Raising a lower bound a few operators at a time: 8 electrons in 6 orbitals of nitrosyl fluoride with its N–F bond stretched to 3.00 Å

Nitrosyl fluoride (FNO, SMILES O=NF), with its N–F bond stretched from 1.49 to 3.00 Å. Bond lengths in Å: O–N 1.14. We keep 8 electrons in 6 localized RHF/cc-pVDZ orbitals, and freeze the other 16. Filled in the mean field: 1 = σ(N–F), 2 = sp(N), 3 = π(O–N), 4 = p(F). Empty: 5 = π*(O–N), 6 = σ*(O–N–F).

Let a_p and b_p remove an up and a down electron from orbital p, and E_pq = a_p†a_q + b_p†b_q. Then H = Σ h_pq E_pq + ½ Σ (pq|rs) (E_pq E_rs − δ_qr E_ps) is defined by these rounded integrals, with h_pq = h_qp and (pq|rs) = (qp|rs) = (rs|pq). Any others are set to zero. That can drop small repulsion integrals, apart from their mean field, which we add to h. With that and the rounding, this H is only a model of the active space. Energies are in millihartree.
h11 = −3220, h22 = −3522, h33 = −3095, h44 = −3268, h55 = −2920, h66 = −3082, h12 = −28, h16 = 101, h26 = −63, h34 = −6, h35 = 269, h45 = −7
(11|11) = 656, (11|22) = 253, (11|33) = 211, (11|44) = 678, (11|55) = 229, (11|66) = 324, (22|22) = 803, (22|33) = 452, (22|44) = 179, (22|55) = 591, (22|66) = 540, (33|33) = 636, (33|44) = 155, (33|55) = 584, (33|66) = 484, (44|44) = 879, (44|55) = 164, (44|66) = 269, (55|55) = 629, (55|66) = 520, (66|66) = 528
(12|12) = 16, (13|13) = 2, (14|14) = 35, (15|15) = 4, (16|16) = 143, (23|23) = 31, (25|25) = 87, (26|26) = 76, (35|35) = 180, (36|36) = 14, (46|46) = 7, (56|56) = 22
(11|12) = 5, (11|16) = −180, (11|26) = 18, (11|35) = −23, (11|45) = 8, (22|12) = −4, (22|16) = 149, (22|26) = −2, (22|34) = 2, (22|35) = −162, (22|45) = −6, (33|16) = 123, (33|26) = −2, (33|35) = 75, (33|45) = −6, (44|12) = 4, (44|16) = −221, (44|26) = 17, (44|35) = −12, (44|45) = 12, (55|16) = 139, (55|35) = −36, (55|45) = −6, (66|16) = 93, (66|26) = 5, (66|35) = −34, (66|45) = −3
(12|26) = 34, (13|15) = −2, (13|36) = 5, (13|56) = −3, (14|46) = −16, (15|36) = −3, (15|56) = 9, (16|26) = −5, (16|35) = −16, (16|45) = −6, (23|25) = −50, (26|35) = −2, (34|35) = −2, (36|56) = −5

E₀ is the lowest energy of this finite-basis H for 8 electrons with total spin 0. ⟨H⟩ is linear in the moments γ_pq = ⟨E_pq⟩ and Γ(pq|rs) = ⟨E_pq E_rs⟩ − δ_qr γ_ps, the spin-free one- and two-electron reduced density matrices (RDMs). As H is real, we can take the state to be real, with γ_pq = γ_qp and Γ(pq|rs) = Γ(rs|pq) = Γ(qp|sr). Minimizing ⟨H⟩ over all values of the moments that meet a chosen set of necessary conditions is a semidefinite program, and gives a lower bound (the variational 2-RDM method, or bootstrap).

Our operators are the excitations E_pq, the triplet excitations M_pq = √6 b_p†a_q, the singlet pairs S_pq = b_q a_p + b_p a_q, the triplet pairs T_pq = √6 a_q a_p, the hole pairs S† and T†, and c_p = √2 a_p and c†. The square roots only clear fractions. Averaging a state over all directions of its spin leaves γ and Γ unchanged, so we always do so, for trial states too. Then γ and Γ determine the averages of our operators' products. Normal ordering gives
⟨E_pq†E_rs⟩ = δ_pr γ_qs + Γ(qp|rs)
⟨M_pq†M_rs⟩ = 3δ_pr γ_qs − Γ(qp|rs) − 2Γ(qs|rp)
⟨S_pq†S_rs⟩ = Γ(pr|qs) + Γ(ps|qr)
For holes, add 2δ_pq w_rs + 2δ_rs w_pq − δ_ps w_rq − δ_rq w_ps to each Γ(pq|rs), where w = δ − γ.

The N-representability conditions that we impose are:
- Sum rules, two for the number of electrons and one for the total spin: Σ γ_pp = 8, Σ_r Γ(pq|rr) = 7γ_pq and Σ_r Γ(pr|rq) = −2γ_pq.
- Box bounds: 0 ≤ γ_pp ≤ 2, 0 ≤ Γ(pp|qq) ≤ 4, and any other γ is within ±1 and Γ within ±2.
- ⟨A†A⟩ ≥ 0 for each single operator A above.
- The square O†O has ⟨O†O⟩ ≥ 0 for every real combination O of the operators in a chosen basis, so that their moment matrix ⟨A†B⟩ is positive semidefinite. It has a block for each type of operator, and the constant 1 counts as type E. Complete blocks give the P (S, T), Q (S†, T†) and G (E, M) conditions.

This H is small enough to diagonalize, so we do that first. To make a trial state, we take the main kets of the exact lowest state, and optimize and round their amplitudes. This trial state, which we don't normalize, gives an upper bound. In its kets, pq creates the singlet pair a_p†b_q† + a_q†b_p†, and pp creates a_p†b_p†.
ψ = 100|11 22 33 44⟩ − 59|22 33 44 66⟩ + 55|16 22 33 44⟩ − 19|11 22 44 55⟩ + 11|22 44 55 66⟩ − 10|16 22 44 55⟩ − 7|11 33 44 55⟩ − 4|12 33 44 66⟩ − 4|16 33 44 55⟩ + 4|33 44 55 66⟩ − 2|11 33 44 66⟩ + 2|15 22 36 44⟩ + 2|22 35 44 66⟩ + |16 22 33 45⟩ − |22 33 45 66⟩
Its energy is U ≈ −15818.376, and its correlation energy, counted from its first ket, is 126. The orbitals hold 1.33, 1.99, 1.93, 2.00, 0.08 and 0.67 electrons. By the gap we mean U minus the lower bound, and by a gain or loss a rise or fall of the lower bound. We also solve with complete blocks beforehand, and use that bound and E₀ to judge our progress and decide when to stop.

We start with the operators that come nearest to annihilating ψ, those whose ⟨A†A⟩ in ψ is under 0.7 times its average over all states with this number and spin:
Block E: E15, E21, E23, E24, E25, E26, E31, E32, E34, E35, E36, E41, E42, E43, E45, E46, E55, E65, E66
Block M: all but M11, M12, M13, M14, M16, M51, M52, M53, M54, M56, M61, M62, M63, M64 and M66
Block S: S15, S16, S25, S26, S35, S36, S45, S55, S56, S66
Block S†: all but S11†, S15†, S16†, S55†, S56† and S66†
Block T: T15, T16, T25, T35, T45, T56
Block T†: all but T15† and T56†
Block c: c5, c6
Block c†: c2†, c3†, c4†
The bound is then −18111.

At each step we look for single operators or small groups that would rule out the current minimizer, and shortlist them, mainly by cheap estimates that use ψ. We try each candidate by solving again, and keep the one that raises the bound most per operator. Those that we show or work through are picked afterwards: the winner, and a sample that favours large gains and violations. Choices are made before rounding, and ties or very near ties are broken arbitrarily. Gains, losses and computed bounds follow from the rounded gaps, so a very small gain or loss shows as zero. Moments, matrix entries, weights and other diagnostics are each rounded from unrounded values, so they can disagree in the last digits, or show as zero when small. Numbers are computed in floating point unless they are called proved. Proved bounds are rounded outwards, and the windows between them come from the printed numbers, as do percentages. By the minimizer we mean the optimal moments, taken near their analytic centre if they aren't unique.

In tables, O combines the new operators, and perhaps some already in the basis, so that its square has a negative average at the minimizer.

Steps 1 to 8, showing only what we keep:
step | gap | add | O | ⟨O†O⟩ | in ψ | gain
1 | 2293 | S55† | S22† + S55† | −8.0 | 3.3 | 525
2 | 1768 | S11†, S66† | S11† + S44† + S66† | −24 | 0.3 | 624
3 | 1144 | S16† | S16† − S44† | −8.0 | 0.62 | 848
4 | 295.5 | E16, E61 | E35 − 0.7 E16 − 0.6 E61 | −4.6 | 0.61 | 178.1
5 | 117.4 | E44 | E44 − 0.9 E55 − 0.8 E16 − 0.7 E61 | −3.8 | 3.3 | 64.0
6 | 53.4 | M63 | M25 + 0.7 M63 | −3.8 | 1.9 | 15.8
7 | 37.6 | E53 | E26 − 0.5 E53 | −0.58 | 0.49 | 5.6
8 | 32.0 | E33 | E44 − 0.7 E16 − 0.6 E33 − 0.6 E66 − 0.4 E61 | −0.15 | 0.10 | 7.1

The dual solution is a certificate: it writes ⟨H⟩ as the bound plus nonnegative terms, such as weighted squares. A term's slack is its value in ψ, so the slacks add up to the gap and show where the bound, or ψ, falls short. In a tight certificate, an operator's square can therefore have a large weight only if the operator nearly annihilates ψ. A certificate's split into squares isn't unique, so squares that we quote in different places can come from different splits. If a square averages to −v at the minimizer, forcing it up to zero should raise the bound by about kv²/2, where k is its stiffness. A new operator often gains more than that, since it allows other squares too. One extra solve gives the stiffness of every square: 1/k = gᵀ(∇²Φ)⁻¹g, where g is the gradient of that average with respect to the independent moments, and Φ = −μ Σ log det is the interior-point solver's barrier, summed over the blocks and scalar inequalities, at the central path's point with μ = gap/200.

Step 9. The gap is 24.91. We try 25 candidates, and show 9.
(a) The minimizer has Γ(34|35) = 0.09 (0.00 in ψ; coefficient −4 in ⟨H⟩, counting every term with this moment) and Γ(33|55) = 0.18 (0.02 in ψ). For A = M35, B = M43 and C = M66,
⟨A†A⟩ = 3γ55 − 2Γ(33|55) − Γ(35|53) = 0.264
⟨A†B⟩ = −3Γ(34|35) = −0.282, ⟨B†B⟩ = 3γ33 − 2Γ(33|44) − Γ(34|43) = 0.41
⟨A†C⟩ = −Γ(35|66) − 2Γ(36|65) = −0.37, ⟨B†C⟩ = −Γ(34|66) − 2Γ(36|64) = 0.00, ⟨C†C⟩ = 3γ66 − 3Γ(66|66) = 1.12
So O = A + 0.6B + 0.3C has ⟨O†O⟩ = −0.048, against 0.25 in ψ.
Adding M66 would give the enlarged matrix the lowest eigenvalue −0.073, whose eigenvector's square has stiffness 14, which suggests a gain of 0.04. It gains 0.08. The new minimizer satisfies this square mainly by moving Γ(36|65) from 0.19 to 0.09.
(b) The minimizer has Γ(33|45) = 0.86 (0.03 in ψ; coefficient −12 in ⟨H⟩). For A = E45, B = E33, C = E11 and D = E61,
⟨A†A⟩ = γ55 + Γ(45|54) = 0.267
⟨A†B⟩ = Γ(33|45) = 0.862, ⟨B†B⟩ = γ33 + Γ(33|33) = 3.81
⟨A†C⟩ = Γ(11|45) = 0.379, ⟨B†C⟩ = Γ(11|33) = 2.495, ⟨C†C⟩ = γ11 + Γ(11|11) = 2.32
⟨A†D⟩ = Γ(16|45) = 0.257, ⟨B†D⟩ = Γ(16|33) = 0.35, ⟨C†D⟩ = Γ(11|16) = 0.50, ⟨D†D⟩ = γ11 + Γ(16|61) = 1.49
So O = A − 0.4B + 0.3C − 0.2D has ⟨O†O⟩ = −0.023, against 0.26 in ψ.
Adding E11 would give eigenvalue −0.12 and stiffness 380, so we expect 2.7. It gains 6.98.
Gains from other candidates: E54 → 5.11; M11 → 0.08; M61 → 0.76; S33 → 1.04; S34 → 0.26; S56† → 0.90; T34 → 0.03.
We keep E11, which counts the electrons in σ(N–F). The new certificate has E11 in the square of E16 + 0.84 E55 + 0.84 E33 + 0.64 E61 − 0.56 E11 + …, with weight 32, and its cross terms with E11 supply −60 of the coefficient −360 of Γ(11|16) in ⟨H⟩.

Step 10. The gap is 17.93. We try 29 candidates.
As a check, we then solve for each operator not yet in block E, with these gains: the constant → 1.70; E12 → 0.18; E13 → 1.09; E14 → 0.00; E22 → 1.70; E51 → 1.31; E52 → 0.35; E54 → 3.55; E56 → 0.87; E62 → 0.48; E63 → 1.65; E64 → 0.00.
And for each not yet in block M: M11 → 0.29; M12 → 0.34; M13 → 0.46; M14 → 0.00; M16 → 0.13; M51 → 0.08; M52 → 0.17; M53 → 0.10; M54 → 0.00; M56 → 0.04; M61 → 1.94; M62 → 0.06; M64 → 0.00; M66 → 0.29.
And for each not yet in block S: S11 → 0.16; S12 → 0.04; S13 → 1.55; S14 → 0.00; S22 → 0.12; S23 → 0.00; S24 → 0.00; S33 → 0.15; S34 → 0.01; S44 → 0.00; S46 → 0.00.
And for each not yet in block S†: S15† → 1.02; S56† → 2.03.
And for each not yet in block T†: T15† → 0.29; T56† → 0.49.
The best of these is also the best of our candidates. We keep E54, which moves an electron from p(F) to π*(O–N).

Step 11. The gap is 14.38. We try 29 candidates, and show 9.
Slack in each block or other part of the certificate, leaving out any that rounds to zero: E 3.7, M 4.3, S 1.7, S† 3.3, T† 1.4.
The minimizer has Γ(15|36) = 0.90 (0.03 in ψ; coefficient −6 in ⟨H⟩). For A = S13† and B = S56†,
⟨A†A⟩ = 2 − γ11 − γ33 + Γ(11|33) + Γ(13|31) = 0.07
⟨A†B⟩ = Γ(15|36) + Γ(16|35) = 0.92, ⟨B†B⟩ = 2 − γ55 − γ66 + Γ(55|66) + Γ(56|65) = 1.32
So O = A − 0.5B has ⟨O†O⟩ = −0.52, against 0.31 in ψ.
Adding S56† would give eigenvalue −0.47 and stiffness 2.0, so we expect 0.22. It gains 2.52.
Other candidates:
add | lowest eigenvector of the enlarged matrix | eigenvalue −v | eigenvector's square in ψ | k | kv²/2 | gain
E51 | 0.9 E36 − 0.5 E51 − 0.1 E31 + 0.08 E65 + … | −0.44 | 0.27 | 6.8 | 0.66 | 1.98
E56 | 0.7 E36 − 0.4 E56 − 0.3 E65 + 0.3 E15 + … | −0.10 | 0.10 | 3.3 | 0.02 | 0.82
M13 | 0.8 M23 + 0.4 M32 + 0.3 M25 + 0.1 M13 + … | −0.031 | 0.033 | 4.5 | <0.01 | 0.78
M16, M53, M61 | 0.7 M35 − 0.5 M16 + 0.5 M61 − 0.2 M53 + … | −1.4 | 0.16 | 1.0 | 1.0 | 4.49
M53 | 0.7 M35 + 0.6 M26 − 0.2 M53 − 0.2 M55 + … | −0.066 | 0.029 | 3.8 | 0.01 | 0.25
M61 | 0.9 M35 + 0.4 M61 + 0.2 M26 + 0.09 M43 + … | −0.68 | 0.66 | 3.3 | 0.76 | 2.06
S13 | 0.9 S56 − 0.5 S13 − 0.2 S15 − 0.09 S36 + … | −0.42 | 0.29 | 20 | 1.8 | 2.57
T56† | 0.7 T13† − 0.4 T23† + 0.3 T25† − 0.2 T56† + … | −0.11 | 0.20 | 2.5 | 0.02 | 0.73
We keep S13, which takes a singlet pair from σ(N–F) and π(O–N). The new certificate has S13 in the square of S56 − 0.27 S15 − 0.24 S13 − 0.04 S25 + …, with weight 12, and its cross terms with S13 supply all of the coefficient −6 of Γ(15|36) in ⟨H⟩.

Step 12. The gap is 11.81. We try 29 candidates, and show 9.
The minimizer has Γ(56|56) = −0.16 (0.00 in ψ; coefficient 22 in ⟨H⟩) and Γ(15|65) = 0.14 (0.00 in ψ; coefficient 18 in ⟨H⟩). For A = M15, B = M65 and C = M56,
⟨A†A⟩ = 3γ55 − 2Γ(11|55) − Γ(15|51) = 0.10
⟨A†B⟩ = −Γ(15|56) − 2Γ(16|55) = 0.04, ⟨B†B⟩ = 3γ55 − 2Γ(55|66) − Γ(56|65) = 0.13
⟨A†C⟩ = −3Γ(15|65) = −0.41, ⟨B†C⟩ = −3Γ(56|56) = 0.48, ⟨C†C⟩ = 3γ66 − 2Γ(55|66) − Γ(56|65) = 1.82
So O = A − B + 0.5C has ⟨O†O⟩ = −0.29, against 0.77 in ψ.
Adding M56 would give eigenvalue −0.19 and stiffness 1.0, so we expect 0.02. It gains 0.12.
Other candidates:
add | eigenvector | −v | in ψ | k | kv²/2 | gain
1 | 0.4 E35 + 0.4 E44 − 0.3 E16 − 0.7 + … | −0.0053 | 0.0051 | 64000 | 0.90 | 2.29
E12 | 0.5 E21 + 0.5 E45 + 0.4 E26 − 0.1 E12 + … | −0.0065 | 0.031 | 1200 | 0.03 | 0.17
E13 | 0.7 E65 − 0.5 E15 − 0.4 E13 − 0.2 E23 + … | −0.088 | 0.10 | 36 | 0.14 | 0.72
E22 | 0.5 E35 + 0.5 E44 − 0.4 E16 − 0.4 E22 + … | −0.022 | 0.011 | 2600 | 0.63 | 2.29
E63 | 0.9 E25 + 0.4 E63 − 0.3 E15 + 0.2 E23 + … | −0.20 | 0.17 | 9.3 | 0.19 | 0.48
M53 | 0.8 M26 + 0.6 M35 − 0.2 M53 − 0.2 M43 + … | −0.25 | 0.12 | 7.1 | 0.22 | 0.36
S23 | 0.9 S56 + 0.2 S23 − 0.2 S13 − 0.1 S36 + … | −0.11 | 0.17 | 22 | 0.13 | 0.24
T56† | 0.9 T23† − 0.4 T25† + 0.2 T46† + 0.2 T56† + … | −0.11 | 0.10 | 5.8 | 0.04 | 0.41
We keep the constant.

Step 13. The gap is 9.52. We try 28 candidates, and show 6.
Terms with most slack, taking at most one from each block: the square of S56 + 0.42 S15 − 0.25 S36 − 0.13 S13 + … with weight 14 has 1.4; the square of S22† − 0.6 S12† − 0.59 S26† + 0.44 S33† + … with weight 69 has 1.3.
The minimizer has Γ(13|56) = 0.21 (0.02 in ψ; coefficient −6 in ⟨H⟩), Γ(15|56) = 0.040 (−0.01 in ψ; coefficient 18 in ⟨H⟩), Γ(13|51) = −0.10 (−0.01 in ψ; coefficient −4 in ⟨H⟩), γ33 = 1.93, γ35 = −0.02, γ55 = 0.101, Γ(13|31) = −1.33, Γ(15|51) = −0.04 and Γ(56|65) = −0.07. For O = E65 − 0.7 E15 − 0.4 E13,
⟨O†O⟩ = [γ55 + Γ(56|65)] + 0.49[γ55 + Γ(15|51)] + 0.16[γ33 + Γ(13|31)] − 1.4Γ(15|56) − 0.8Γ(13|56) + 0.56[γ35 + Γ(13|51)] = 0.031 + 0.030 + 0.096 − 0.056 − 0.168 − 0.067 = −0.134, against 0.15 in ψ.
Adding E13 would give eigenvalue −0.088 and stiffness 130, so we expect 0.50. It gains 0.88.
Other candidates:
add | eigenvector | −v | in ψ | k | kv²/2 | gain
E52 | 0.8 E36 + 0.6 E25 + 0.2 E52 + 0.2 E31 + … | −0.065 | 0.078 | 3.3 | 0.01 | 0.84
M53 | 0.7 M26 + 0.6 M35 − 0.2 M53 − 0.08 M55 + … | −0.17 | 0.068 | 6.0 | 0.09 | 0.19
M56 | 0.6 M15 − 0.6 M65 + 0.4 M46 + 0.3 M56 + … | −0.21 | 0.31 | 0.50 | 0.01 | 0.11
S15† | 0.6 S36† − 0.4 S14† − 0.4 S15† − 0.3 S13† + … | −0.10 | 0.088 | 0.24 | <0.01 | 1.01
T56† | 0.9 T23† − 0.3 T25† + 0.1 T56† + 0.1 T14† + … | −0.056 | 0.057 | 10 | 0.02 | 0.08
We keep S15†, which puts a singlet pair into σ(N–F) and π*(O–N).

Step 14. The gap is 8.51. We try 30 candidates, and show 8.
The minimizer has Γ(56|56) = −0.084 (0.00 in ψ; coefficient 22 in ⟨H⟩), Γ(11|11) = 1.073, Γ(15|15) = 0.053, Γ(16|16) = −0.574, Γ(55|55) = 0.070 and Γ(66|66) = 0.338. For O = S66 + 0.7 S55 + 0.5 S11,
⟨O†O⟩ = 2Γ(66|66) + 0.98Γ(55|55) + 0.5Γ(11|11) + 2.8Γ(56|56) + 2Γ(16|16) + 1.4Γ(15|15) = 0.676 + 0.069 + 0.537 − 0.235 − 1.148 + 0.074 = −0.027, against 0.10 in ψ.
Adding S11 would give eigenvalue −0.027 and stiffness 73, so we expect 0.03. It gains 0.13.
Other candidates:
add | eigenvector | −v | in ψ | k | kv²/2 | gain
E13 | 0.6 E15 − 0.6 E65 + 0.4 E25 + 0.3 E13 + … | −0.041 | 0.064 | 230 | 0.19 | 0.50
M13 | 0.9 M23 + 0.4 M32 + 0.1 M46 + 0.09 M13 + … | −0.011 | 0.0082 | 3700 | 0.22 | 0.48
M52 | 0.8 M25 − 0.5 M46 + 0.1 M36 − 0.1 M52 + … | −0.051 | 0.030 | 2.0 | <0.01 | 0.83
M53 | 0.7 M26 + 0.6 M35 − 0.2 M53 − 0.1 M43 + … | −0.16 | 0.069 | 6.3 | 0.08 | 0.27
S33 | 0.9 S55 + 0.4 S66 + 0.3 S16 + 0.2 S33 + … | −0.045 | 0.041 | 77 | 0.08 | 0.23
S56† | 0.7 S23† − 0.5 S13† + 0.3 S56† − 0.2 S36† + … | −0.17 | 0.12 | 0.81 | 0.01 | 0.48
T15† | 0.7 T14† − 0.4 T36† − 0.4 T24† + 0.2 T15† + … | −0.11 | 0.12 | 33 | 0.20 | 0.76
We keep M52, which moves an electron from sp(N) to π*(O–N) and flips its spin. To see why M25 and M52 go together, note that M25|11 33 44 55⟩ = −M52|11 22 33 44⟩. These kets have amplitudes −7 and 100 in ψ, so they cancel in M25 − 0.07 M52. Its square averages to 0.00006 in ψ, against 0.029 for M25 alone. The new certificate has M52 in the square of M25 + 0.77 M23 + 0.31 M32 − 0.08 M52 + …, with weight 44, and its cross terms with M52 supply 22 of the coefficient 87 of Γ(25|25) in ⟨H⟩.

Step 15. The gap is 7.68. We try 30 candidates.
Slack by part: E 2.5, M 1.0, S 1.6, S† 2.4, T† 0.2.
As a check, we then solve for each operator not yet in block E, with these gains: E12 → 0.25; E13 → 0.35; E14 → 0.11; E22 → 0.00; E51 → 0.03; E52 → 0.30; E56 → 0.38; E62 → 0.42; E63 → 0.62; E64 → 0.01.
And for each not yet in block M: M11 → 0.03; M12 → 0.22; M13 → 0.36; M14 → 0.02; M16 → 0.18; M51 → 0.00; M53 → 0.36; M54 → 0.00; M56 → 0.05; M61 → 0.23; M62 → 0.16; M64 → 0.00; M66 → 0.03.
And for each not yet in block S: S11 → 0.13; S12 → 0.03; S14 → 0.00; S22 → 0.10; S23 → 0.22; S24 → 0.01; S33 → 0.17; S34 → 0.00; S44 → 0.00; S46 → 0.00.
And for each not yet in block S†: S56† → 0.68.
And for each not yet in block T†: T15† → 0.79; T56† → 0.29.
The best of these is also the best of our candidates. We keep T15†, which puts a triplet pair into σ(N–F) and π*(O–N). Note that T14†|22 33 45 66⟩ = −T15†|22 33 44 66⟩. These kets have amplitudes −1 and −59 in ψ, so they cancel in T14† + 0.017 T15†. Its square averages to 0.0000031 in ψ, against 0.00059 for T14† alone. The new certificate has T15† in the square of T14† + 0.4 T46† + 0.26 T25† + 0.04 T15† + …, with weight 73, and its cross terms with T15† supply 5.6 of the coefficient 16 of Γ(11|45) in ⟨H⟩.

Step 16. The gap is 6.89. We try 29 candidates, and show 9.
Terms with most slack: the square of S56 − 0.22 S13 − 0.08 S25 − 0.07 S36 + … with weight 13 has 1.1; the square of S25† − 0.35 S36† − 0.29 S14† + 0.29 S13† + … with weight 38 has 0.8.
(a) The minimizer has Γ(15|36) = 0.27 (0.03 in ψ; coefficient −6 in ⟨H⟩) and Γ(25|36) = −0.23 (0.00 in ψ; coefficient 0 in ⟨H⟩). For A = S13†, B = S23† and C = S56†,
⟨A†A⟩ = 2 − γ11 − γ33 + Γ(11|33) + Γ(13|31) = 0.04
⟨A†B⟩ = −γ12 + Γ(12|33) + Γ(13|32) = −0.004, ⟨B†B⟩ = 2 − γ22 − γ33 + Γ(22|33) + Γ(23|32) = 0.00
⟨A†C⟩ = Γ(15|36) + Γ(16|35) = 0.31, ⟨B†C⟩ = Γ(25|36) + Γ(26|35) = −0.17, ⟨C†C⟩ = 2 − γ55 − γ66 + Γ(55|66) + Γ(56|65) = 1.32
So O = A − 0.8B − 0.3C has ⟨O†O⟩ = −0.10, against 0.12 in ψ.
Adding S56† would give eigenvalue −0.10 and stiffness 0.28, so we expect less than 0.01. It gains 0.61.
(b) The minimizer has Γ(56|56) = −0.09 (0.00 in ψ; coefficient 22 in ⟨H⟩) and Γ(55|66) = 0.11 (0.05 in ψ). For A = M65, B = M41, C = M15 and D = M56,
⟨A†A⟩ = 3γ55 − 2Γ(55|66) − Γ(56|65) = 0.095
⟨A†B⟩ = −Γ(14|65) − 2Γ(15|64) = −0.0016, ⟨B†B⟩ = 3γ11 − 2Γ(11|44) − Γ(14|41) = 0.043
⟨A†C⟩ = −Γ(15|56) − 2Γ(16|55) = 0.0491, ⟨B†C⟩ = −3Γ(14|15) = −0.002, ⟨C†C⟩ = 3γ55 − 2Γ(11|55) − Γ(15|51) = 0.145
⟨A†D⟩ = −3Γ(56|56) = 0.265, ⟨B†D⟩ = −Γ(14|56) − 2Γ(16|54) = 0.138, ⟨C†D⟩ = −3Γ(15|65) = −0.190, ⟨D†D⟩ = 3γ66 − 2Γ(55|66) − Γ(56|65) = 1.80
So O = A + 0.7B − 0.6C − 0.3D has ⟨O†O⟩ = −0.015, against 0.38 in ψ.
Adding M56 would give eigenvalue −0.025 and stiffness 11, so we expect less than 0.01. It gains 0.03.
Gains from other candidates: E52 → 0.19; E56 → 0.13; E63 → 0.55; M16, M53 and M61 → 1.66; M61 → 0.16; S22 → 0.09; S23 → 0.16.
We keep S56†, which puts a singlet pair into π*(O–N) and σ*(O–N–F).

Step 17. The gap is 6.28. We try 29 candidates, and show 9.
add | eigenvector | −v | in ψ | k | kv²/2 | gain
E13 | 0.7 E65 − 0.6 E15 − 0.4 E23 − 0.2 E13 + … | −0.014 | 0.052 | 320 | 0.03 | 0.19
E51 | 0.8 E46 − 0.5 E36 − 0.3 E65 + 0.2 E51 + … | −0.032 | 0.052 | 67 | 0.03 | 0.14
E56 | 0.5 E65 − 0.5 E31 − 0.4 E36 + 0.3 E56 + … | −0.031 | 0.076 | 54 | 0.03 | 0.07
E62 | 0.7 E26 − 0.5 E35 − 0.3 E45 + 0.07 E62 + … | −0.0049 | 0.0080 | 2900 | 0.03 | 0.23
M13 | 0.9 M23 + 0.3 M32 + 0.3 M25 + 0.08 M13 + … | −0.0089 | 0.0054 | 4900 | 0.19 | 0.34
M16, M53, M61 | 0.7 M35 − 0.5 M16 + 0.4 M61 − 0.4 M45 + … | −0.17 | 0.022 | 5.6 | 0.08 | 1.26
M53, M61, M66 | 0.7 M35 − 0.4 M45 − 0.4 M66 + 0.3 M61 + … | −0.12 | 0.020 | 29 | 0.21 | 0.99
S33 | 0.8 S55 + 0.5 S66 + 0.3 S16 + 0.2 S33 + … | −0.049 | 0.037 | 120 | 0.14 | 0.35
T56† | 0.8 T14† − 0.4 T25† + 0.3 T46† + 0.1 T56† + … | −0.041 | 0.036 | 280 | 0.24 | 0.86
We keep T56†, which puts a triplet pair into π*(O–N) and σ*(O–N–F).

Step 18. The gap is 5.42. We try 29 candidates, and show 10.
Slack by part: E 0.9, M 0.5, S 0.6, S† 3.0, T† 0.4.
(a) The minimizer has Γ(15|36) = 0.23 (0.03 in ψ; coefficient −6 in ⟨H⟩). For A = M35, B = M16, C = M61 and D = M53,
⟨A†A⟩ = 3γ55 − 2Γ(33|55) − Γ(35|53) = 0.22
⟨A†B⟩ = −2Γ(13|56) − Γ(16|53) = −0.16, ⟨B†B⟩ = 3γ66 − 2Γ(11|66) − Γ(16|61) = 1.07
⟨A†C⟩ = −2Γ(15|36) − Γ(16|35) = −0.48, ⟨B†C⟩ = −3Γ(16|16) = 1.81, ⟨C†C⟩ = 3γ11 − 2Γ(11|66) − Γ(16|61) = 3.15
⟨A†D⟩ = −3Γ(35|35) = 1.14, ⟨B†D⟩ = −2Γ(15|36) − Γ(16|35) = −0.48, ⟨C†D⟩ = −2Γ(13|56) − Γ(16|53) = −0.16, ⟨D†D⟩ = 3γ33 − 2Γ(33|55) − Γ(35|53) = 5.74
So O = A − 0.7B + 0.5C − 0.2D has ⟨O†O⟩ = −0.32, against 0.021 in ψ.
Adding M16, M53 and M61 would give eigenvalue −0.19 and stiffness 7.5, so we expect 0.14. They gain 1.21, and separately they gain 0.01, 0.04 and 0.02.
(b) The minimizer has Γ(56|56) = −0.106 (0.00 in ψ; coefficient 22 in ⟨H⟩), Γ(33|33) = 1.92, Γ(35|35) = −0.379, Γ(36|36) = 0.02, Γ(55|55) = 0.081 and Γ(66|66) = 0.37. For O = S55 + 0.3 S66 + 0.2 S33,
⟨O†O⟩ = 2Γ(55|55) + 0.18Γ(66|66) + 0.08Γ(33|33) + 1.2Γ(56|56) + 0.8Γ(35|35) + 0.24Γ(36|36) = 0.162 + 0.067 + 0.154 − 0.127 − 0.303 + 0.005 = −0.042, against 0.087 in ψ.
Adding S33 would give eigenvalue −0.053 and stiffness 130, so we expect 0.18. It gains 0.39.
Gains from other candidates: E51 → 0.01; E56 → 0.07; M12 → 0.22; M53 and M61 → 0.67; M53, M61 and M66 → 0.86; M56 → 0.02; S11, S22 and S33 → 0.58; S11 and S33 → 0.42.
We keep M16, M53 and M61. Note that M35|11 22 44 55⟩ = −M53|11 22 33 44⟩. These kets have amplitudes −19 and 100 in ψ, so they cancel in M35 − 0.19 M53. Its square averages to 0.0018 in ψ, against 0.20 for M35 alone. The new certificate has M53 in the square of M35 − 0.19 M53 − 0.17 M33 − 0.14 M22 + …, with weight 63, and its cross terms with M53 supply 72 of the coefficient 180 of Γ(35|35) in ⟨H⟩.

Step 19. The gap is 4.21. We try 29 candidates, and show 10.
Terms with most slack: the square of S22† − 0.52 S26† − 0.4 S12† + 0.29 S33† + … with weight 72 has 0.7; the square of E44 + 0.92 E11 + 0.89 E35 − 2.94 + … with weight 56 has 0.5; the square of S66 + 0.97 S16 + 0.61 S55 − 0.15 S26 + … with weight 5.3 has 0.37.
add | eigenvector | −v | in ψ | k | kv²/2 | gain
E12 | 0.6 E26 − 0.5 E35 + 0.5 E11 − 0.07 E12 + … | −0.0026 | 0.0045 | 900 | <0.01 | 0.18
E13, E51, E56 | 0.7 E65 − 0.4 E31 − 0.4 E36 − 0.3 E15 + … | −0.040 | 0.10 | 45 | 0.04 | 0.14
E13, E56 | 0.7 E65 − 0.4 E15 − 0.4 E36 + 0.3 E56 + … | −0.033 | 0.091 | 53 | 0.03 | 0.12
E13, E56, E63 | 0.7 E65 − 0.4 E15 − 0.4 E36 + 0.3 E56 + … | −0.038 | 0.094 | 53 | 0.04 | 0.21
E56 | 0.6 E65 − 0.5 E36 − 0.3 E31 + 0.3 E56 + … | −0.021 | 0.076 | 84 | 0.02 | 0.08
M11 | 0.7 M35 − 0.6 M11 − 0.2 M61 − 0.2 M55 + … | −0.081 | 0.0074 | 41 | 0.13 | 0.40
M12 | 0.9 M22 − 0.3 M33 + 0.2 M35 + 0.07 M12 + … | −0.0081 | 0.0046 | 4800 | 0.16 | 0.31
M62 | 0.6 M22 − 0.5 M35 − 0.4 M55 + 0.04 M62 + … | −0.0036 | 0.0051 | 560 | <0.01 | 0.06
M66 | 0.7 M66 + 0.6 M35 − 0.3 M61 − 0.1 M55 + … | −0.12 | 0.008 | 27 | 0.19 | 0.40
S33 | 0.8 S55 + 0.4 S66 + 0.3 S16 + 0.2 S33 + … | −0.054 | 0.040 | 120 | 0.17 | 0.38
We keep M11, which flips the spin in σ(N–F). Note that M11|16 22 33 44⟩ = −M61|11 22 33 44⟩. These kets have amplitudes 55 and 100 in ψ, so they cancel in M11 + 0.55 M61. Its square averages to 0.0081 in ψ, against 0.93 for M11 alone. The new certificate has M11 in the square of M22 + 0.32 M11 + 0.25 M55 + 0.11 M61 + …, with weight 35.

Step 20. The gap is 3.81. We try 27 candidates, and show 9.
add | eigenvector | −v | in ψ | k | kv²/2 | gain
E13, E51, E56 | 0.8 E65 − 0.4 E31 + 0.2 E56 − 0.2 E41 + … | −0.019 | 0.079 | 77 | 0.01 | 0.10
E51, E56 | 0.7 E65 − 0.5 E31 − 0.3 E41 + 0.3 E23 + … | −0.013 | 0.065 | 110 | 0.01 | 0.05
E56 | 0.6 E65 − 0.4 E41 + 0.4 E23 + 0.2 E56 + … | −0.0084 | 0.046 | 180 | 0.01 | 0.05
E62 | 0.4 E26 + 0.4 E11 − 0.4 E16 + 0.05 E62 + … | −0.0026 | 0.0062 | 2400 | 0.01 | 0.17
M12 | 0.8 M22 − 0.5 M33 − 0.3 M16 + 0.09 M12 + … | −0.0090 | 0.0053 | 3700 | 0.15 | 0.30
S11 | 0.7 S66 + 0.5 S55 + 0.5 S11 − 0.2 S16 + … | −0.044 | 0.057 | 26 | 0.03 | 0.06
S11, S33 | 0.7 S55 + 0.5 S66 + 0.3 S11 − 0.1 S16 + … | −0.10 | 0.024 | 25 | 0.13 | 0.40
S22 | 0.6 S66 + 0.6 S16 + 0.5 S55 + 0.05 S22 + … | −0.0075 | 0.039 | 3500 | 0.10 | 0.08
S33 | 0.8 S55 + 0.5 S66 + 0.3 S16 + 0.1 S33 + … | −0.048 | 0.034 | 190 | 0.22 | 0.37
We keep S33, which takes a singlet pair from π(O–N). Note that S55|11 22 44 55⟩ = S33|11 22 33 44⟩. These kets have amplitudes −19 and 100 in ψ, so they cancel in S55 + 0.19 S33. Its square averages to 0.020 in ψ, against 0.15 for S55 alone. The new certificate has S33 in the square of S55 + 0.68 S66 + 0.66 S16 + 0.19 S33 + …, with weight 5.0, and its cross terms with S33 supply 2.6 of the coefficient 14 of Γ(36|36) in ⟨H⟩.

Step 21. The gap is 3.44. We try 24 candidates.
As a check, we then solve for each operator not yet in block E, with these gains: E12 → 0.11; E13 → 0.04; E14 → 0.00; E22 → 0.00; E51 → 0.00; E52 → 0.03; E56 → 0.01; E62 → 0.15; E63 → 0.02; E64 → 0.00.
And for each not yet in block M: M12 → 0.27; M13 → 0.14; M14 → 0.00; M51 → 0.00; M54 → 0.00; M56 → 0.00; M62 → 0.05; M64 → 0.00; M66 → 0.00.
And for each not yet in block S: S11 → 0.03; S12 → 0.00; S14 → 0.00; S22 → 0.16; S23 → 0.00; S24 → 0.00; S34 → 0.00; S44 → 0.00; S46 → 0.00.
The best of these is also the best of our candidates. We keep M12, which moves an electron from sp(N) to σ(N–F) and flips its spin.

Step 22. The gap is 3.17. We try 25 candidates, and show 7.
add | eigenvector | −v | in ψ | k | kv²/2 | gain
E52 | 0.9 E25 − 0.2 E65 + 0.2 E41 + 0.07 E52 + … | −0.0035 | 0.0024 | 1200 | 0.01 | 0.04
E62 | 0.8 E26 − 0.3 E55 − 0.3 E16 + 0.05 E62 + … | −0.0019 | 0.0052 | 6000 | 0.01 | 0.13
M13 | 0.9 M23 + 0.3 M32 + 0.2 M25 + 0.07 M13 + … | −0.0066 | 0.0035 | 5900 | 0.13 | 0.17
M62 | 0.9 M22 − 0.3 M35 − 0.2 M26 + 0.05 M62 + … | −0.0057 | 0.0042 | 5100 | 0.08 | 0.16
S11 | 0.8 S55 + 0.5 S66 + 0.3 S11 − 0.2 S16 + … | −0.019 | 0.018 | 59 | 0.01 | 0.03
S11, S22 | 0.8 S55 + 0.4 S66 + 0.3 S11 + 0.2 S33 + … | −0.035 | 0.0060 | 68 | 0.04 | 0.17
S22 | 0.9 S55 + 0.3 S66 + 0.3 S16 + 0.06 S22 + … | −0.015 | 0.0072 | 1600 | 0.18 | 0.15
We keep M13, which moves an electron from π(O–N) to σ(N–F) and flips its spin. The new certificate has M13 in the square of M23 + 0.62 M25 + 0.36 M32 + 0.05 M13 + …, with weight 42.

Step 23. The gap is 3.00. We try 19 candidates, and show 8.
Terms with most slack: the square of E35 + E44 + 0.82 E11 − 3.22 + … with weight 77 has 0.6; the square of S22† − 0.29 S26† − 0.27 S12† + 0.25 S33† + … with weight 103 has 0.42.
add | eigenvector | −v | in ψ | k | kv²/2 | gain
E12 | 0.7 E35 − 0.6 E26 − 0.2 E11 + 0.06 E12 + … | −0.0023 | 0.0045 | 13000 | 0.03 | 0.12
E51, E56 | 0.7 E31 + 0.5 E41 − 0.3 E65 + 0.2 E36 + … | −0.0055 | 0.049 | 270 | <0.01 | 0.01
E56 | 0.6 E31 + 0.6 E41 − 0.3 E46 − 0.2 E56 + … | −0.0035 | 0.040 | 240 | <0.01 | 0.01
M62 | 0.8 M22 − 0.3 M26 − 0.3 M35 + 0.05 M62 + … | −0.0069 | 0.0054 | 4400 | 0.10 | 0.20
M62, M66 | 0.7 M22 − 0.5 M66 − 0.3 M26 − 0.2 M35 + … | −0.011 | 0.0072 | 560 | 0.03 | 0.20
S11 | 0.8 S55 + 0.5 S66 + 0.4 S11 − 0.2 S16 + … | −0.022 | 0.017 | 50 | 0.01 | 0.03
S11, S22 | 0.8 S55 + 0.5 S66 + 0.3 S11 + 0.1 S33 + … | −0.037 | 0.0065 | 56 | 0.04 | 0.14
S22 | 0.8 S55 + 0.4 S66 + 0.4 S16 + 0.06 S22 + … | −0.013 | 0.0075 | 2000 | 0.17 | 0.12
We keep M62, which moves an electron from sp(N) to σ*(O–N–F) and flips its spin.

With 27 operators added, the bound is −15821.177 and the gap is 2.801. We stop here, because little is left to gain in this way.

To judge what completing one block would gain, we can add up kv²/2 over the negative eigenvectors that it would have at the last minimizer:
block | lowest eigenvalue | Σ kv²/2 | gain
E | −0.010 | 0.091 | 0.270
M | −0.0026 | 0.002 | 0.022
S | −0.041 | 0.043 | 0.148
T | 0.017 | 0 | 0.000
Completing every block, which gives all of P, Q and G, would leave a gap of 2.396. Adding the T1 and T2 conditions as well, ⟨O†O + OO†⟩ ≥ 0 for every cubic O, would leave 0.582.

The sum-of-squares certificate for the conditions that we chose, rounded to rational numbers and verified in exact arithmetic, proves E₀ ≥ −15821.178. These are some of its main squares:
weight | operator | slack
161 | S22† + 0.22 S33† + 0.12 S66† + 0.12 S55† + … | 0.28
159 | S11† − 0.79 S16† + 0.16 S66† + … | 0.11
157 | E35 + 0.35 E44 + 0.3 E11 − 1.44 + … | 0.42
126 | S35† + 0.53 S33† + 0.09 S55† + … | 0.10
65 | M35 − 0.19 M53 − 0.13 M55 − 0.09 M21 + … | 0.32
59 | E44 + 0.83 E11 − 0.67 E16 − 2.7 + … | 0.41
Since S22† puts an electron into the nearly full sp(N), it nearly annihilates ψ, and its square averages to only 0.020 there.

With the trial state, we have proved −15821.178 ≤ E₀ ≤ −15818.376, a window of 2.802, or 2.2% of ψ's correlation energy. Our earlier diagonalization gave E₀ ≈ −15818.845, so the lower bound is off by 2.333 and the upper by 0.469.